Rydberg blockade on a 13-site patch of the kagome lattice, at detuning Δ = 1

13 atoms sit on a triangular grid of spacing 1 (dots are empty):
 .   .   .   1   2
   .   3   .   4
 5   6   7   8   9
  10   .  11   .
12  13   .   .   .
A radius of 2.3 blockades 44 pairs. No such pair may be doubly excited. In units of half the Rabi frequency, H = −Σ σˣᵢ − Δk on the allowed configurations, where k counts excited atoms and Δ = 1. Bound the lowest energy E₀.

Bounds, including those on Hψ/ψ, ⟨k⟩ and the cliques' levels, are rounded outwards (lower ones down, upper ones up). Widths come from the printed bounds.

Keeping the blockade only inside the cliques {1,2,9}, {3,4,7,8,11}, {5,6,10,12,13} enlarges the space, which can only lower the energy. Each clique is then a superatom whose drive grows as √size, with lowest level −(1 + √(1 + 4×5))/2 > −2.792 and −(1 + √(1 + 4×3))/2 > −2.303, so E₀ ≥ −2×2.792 − 2.303 = −7.887.

Off-diagonal elements are ≤ 0, so E₀ ≥ min Hψ/ψ for any ψ > 0 (Barta). The N(k) configurations with k excitations leave at most F(k) atoms free to be excited. Take ψ = 0.61ᵏ. Then Hψ/ψ (last column) is lowest for an excited set that leaves the most free:
k | N | such a set | its free atoms | F | −k/0.61 − k − 0.61F ≥
0 | 1 | {} | {1…13} | 13 | −7.93
1 | 13 | {2} | {3,5,6,7,10,11,12,13} | 8 | −7.52
2 | 34 | {2,12} | {3,7,11} | 3 | −7.11
3 | 9 | {1,5,11} | {} | 0 | −7.92
So this ψ gives E₀ ≥ −7.93. From above, ψ = 0.55ᵏ weights the rows by N×0.3025ᵏ ≈ 1, 3.93, 3.11, 0.249. The unrounded weights give ⟨k⟩ ≥ 1.314, so E₀ ≤ −(1 + 2/0.55)⟨k⟩ ≤ −6.09.

Now let ψ be any function of k. Barta gives E₀ ≥ −7.44 if every ratio r(k) = ψ(k+1)/ψ(k) has F(k)r(k) ≤ 7.44 − k − k/r(k−1). Rounding each down:
  r(0) = 7.44/13 → 0.5723
  r(1) = (7.44 − 1 − 1/0.5723)/8 → 0.5865
  r(2) = (7.44 − 2 − 2/0.5865)/3 → 0.6766
and finally 7.44 − 3 − 3/0.6766 ≈ 0.0061 ≥ 0. This is a tridiagonal eigenproblem with squared off-diagonals (k+1)F(k) = 13, 16, 9. Rayleigh's upper bound replaces F(k) by its mean (k+1)N(k+1)/N(k), giving 13, 2²×34/13 ≈ 10.5, 3²×9/34 ≈ 2.38.

Or each excited atom brings its own factor:
atoms | neighbours | factor | true occupation ≈
2, 12 | 2: {1,4,8,9} | 0.67 | 0.32
1, 5, 9, 13 | 1: {2,3,4,7,8,9} | 0.67 | 0.10
4, 10 | 4: {1,2,3,7,8,9,11} | 0.36 | 0.04
3, 11 | 3: {1,4…8,10,11} | 0.67 | 0.18
6, 8 | 6: {3,5,7,8,10,11,12,13} | 0.36 | 0.03
7 | 7: {1,3,4,5,6,8,9,10,11,13} | 0.67 | 0.05
Of the 57 configurations, none is worse than the first of these three:
  {4,6} excited, none free: −2 − 2/0.36 ≥ −7.556
  {4,10} excited, none free: −2 − 2/0.36 ≥ −7.556
  {2,7,12} excited, none free: −3 − 3/0.67 ≥ −7.478
So E₀ ≥ −7.556, against −7.93 with one factor.

Barta's and Rayleigh's bounds, each optimized separately, with parameters counted after symmetry and widths relative to the 3.3833 that driving provably gains below −3:
  ψ(k), from the two tridiagonal eigenvalues (3 parameters): [−7.4386, −6.1688], 38%
  a factor per excited atom (6 parameters): [−7.4826, −6.3162], 34%
  × a function of k (8 parameters): [−6.9009, −6.3486], 16%
  × a factor per free atom (13 parameters): [−6.5262, −6.3801], 4.3%
  × pair factors at distance 2 in the blockade graph (19 parameters): [−6.4197, −6.3819], 1.1%
  eigenvector (all 57 configurations): [−6.3834, −6.3833]

Elsewhere ψ(k) gives [−2.61, −2.41] at Δ = −4, [−5.89, −4.95] at Δ = 0, [−9.36, −7.82] at Δ = 2 and [−60.45, −60.11] at Δ = 20. For large Δ the ends approach −3Δ − 9/Δ and −3Δ − 2.38/Δ.